Barta's bound for the XXZ model on a 16-site fragment of the honeycomb lattice

For 16 spins 1/2, H = Σ (SᵢˣSⱼˣ + SᵢʸSⱼʸ + 0.5 SᵢᶻSⱼᶻ) over 17 bonds: 1–3, 2–3, 3–4, 4–5, 4–6, 5–7, 6–8, 7–9, 8–9, 8–10, 9–11, 10–12, 11–13, 12–13, 12–15, 14–15, 15–16. Bound the lowest energy E with total Sᶻ = 0, and the step from E to the lowest energy with Sᶻ = 1.

Bounds are rounded outwards (lower ones down, upper ones up) unless marked “about”, and the stars' minima are rounded down. Errors and the step's range come from the printed bounds.

Rotating the sublattice {3,5,6,9,10,13,15} by π about z (Marshall) makes every exchange element −1/2, so E ≥ min Hψ/ψ for any ψ > 0 on the 12,870 configurations with 8 spins down. If a counts antiparallel bonds, ψ = 1 has Hψ/ψ = 2.125 − 0.75a. As a is at most 16 and averages 17×2×8×8/(16×15) = 136/15, −9.875 ≤ E ≤ −4.675.

Take ψ = tᵃ with t = 1.29. Exchanging an antiparallel bond's spins adds −½t^(the change in a) to the diagonal energy. The worst configuration at each a:
a | configurations | down spins of the worst | Hψ/ψ
16 | 12 | {1,2,4,7,8,11,12,15} | −1.875 − ½(2 + 2t⁻¹ + 4t⁻² + 6t⁻³ + 2t⁻⁴) ≥ −6.611
15 | 16 | {1,2,4,7,8,10,11,15} | −1.625 − ½(t + 1 + t⁻¹ + 7t⁻² + 4t⁻³ + t⁻⁴) ≥ −6.374
14 | 100 | {1,2,5,6,9,10,11,15} | −1.375 − ½(t² + 2 + 4t⁻¹ + 5t⁻² + 2t⁻³) ≥ −6.726
13 | 416 | {1,2,5,6,8,11,12,15} | −1.125 − ½(t + 6 + 5t⁻¹ + t⁻²) ≥ −7.009
12 | 890 | {1,2,5,6,8,9,12,15} | −0.875 − ½(4t + 4 + 3t⁻¹ + t⁻²) ≥ −6.919
11 | 1600 | {1,2,6,7,8,12,13,15} | −0.625 − ½(t³ + t² + t + 6 + 2t⁻¹) ≥ −6.951
10 | 2328 | {1,2,6,7,8,9,12,15} | −0.375 − ½(2t³ + t² + 2t + 4 + t⁻¹) ≥ −7.032
9 | 2552 | {1,2,5,8,9,10,11,14} | −0.125 − ½(2t³ + 2t² + 2t + 2 + t⁻²) ≥ −6.527
8 | 2098 | {1,2,5,7,10,12,13,14} | 0.125 − ½(3t³ + 2t² + 3) ≥ −6.260
7 | 1560 | {1,2,5,7,8,9,10,14} | 0.375 − ½(4t³ + t² + 2) ≥ −5.751
6 | 868 | {1,3,4,5,7,10,12,13} | 0.625 − ½(t⁴ + 3t³ + 2t²) ≥ −5.644
5 | 312 | {1,3,4,6,8,10,12,13} | 0.875 − ½(2t⁴ + t³ + 2t²) ≥ −4.632
4 | 94 | {1,3,4,5,7,9,11,13} | 1.125 − ½(t⁴ + 2t³ + t²) ≥ −3.239
3 | 24 | {4…9,11,13} | 1.375 − ½(t⁴ + 2t³) ≥ −2.157
So E ≥ −7.032. Raising t worsens the row a = 10, and lowering it a = 13. Numerically, those values of a hold 12% and 22% of the true state's weight.

For comparison, a star of d bonds with Sᶻ = m has its lowest level at −Δ/4 − ½√((d+1)²/4 + (Δ² − 1)m²) if |m| ≤ (d − 1)/2, where Δ = 0.5 is the zz coupling. Its polarized states, at Δd/4, lie higher. H is the sum of the stars of 2 and 3 bonds around {3,5,6,9,10,13,15}, with the minima −0.125 − ½√(1.5² − 0.75×0.5²) and −0.125 − 4/4, so E ≥ −4×0.844 − 3×1.125 = −6.751.

The eigenvector certifies −5.97221 ≤ E ≤ −5.97220. Barta's and Rayleigh's bounds, each optimized, with parameters counted after symmetry and errors relative to that upper end:
  tᵃ (1 parameter): −7.013 (17%) and −5.754 (3.7%)
  a factor per bond (8 parameters): −6.482 (8.5%) and −5.820 (2.5%)
  + pairs at distance 2 (20 parameters, 0.2 s): −6.300 (5.5%) and −5.911 (1.0%)
  + all pairs (42 parameters, 0.6 s): −6.168 (3.3%) and −5.948 (0.41%)
Rayleigh's best t is about 1.414, and at its unrounded value Barta's bound is about −8.0.

With 7 spins down, such functions give [−6.142, −5.932]. So by them alone the step lies between −6.142 + 5.948 = −0.194 and −5.932 + 6.168 = 0.236, which doesn't even show its sign. That sector's eigenvector certifies [−5.94377, −5.94376], and the two eigenvectors narrow the difference to [0.02843, 0.02845].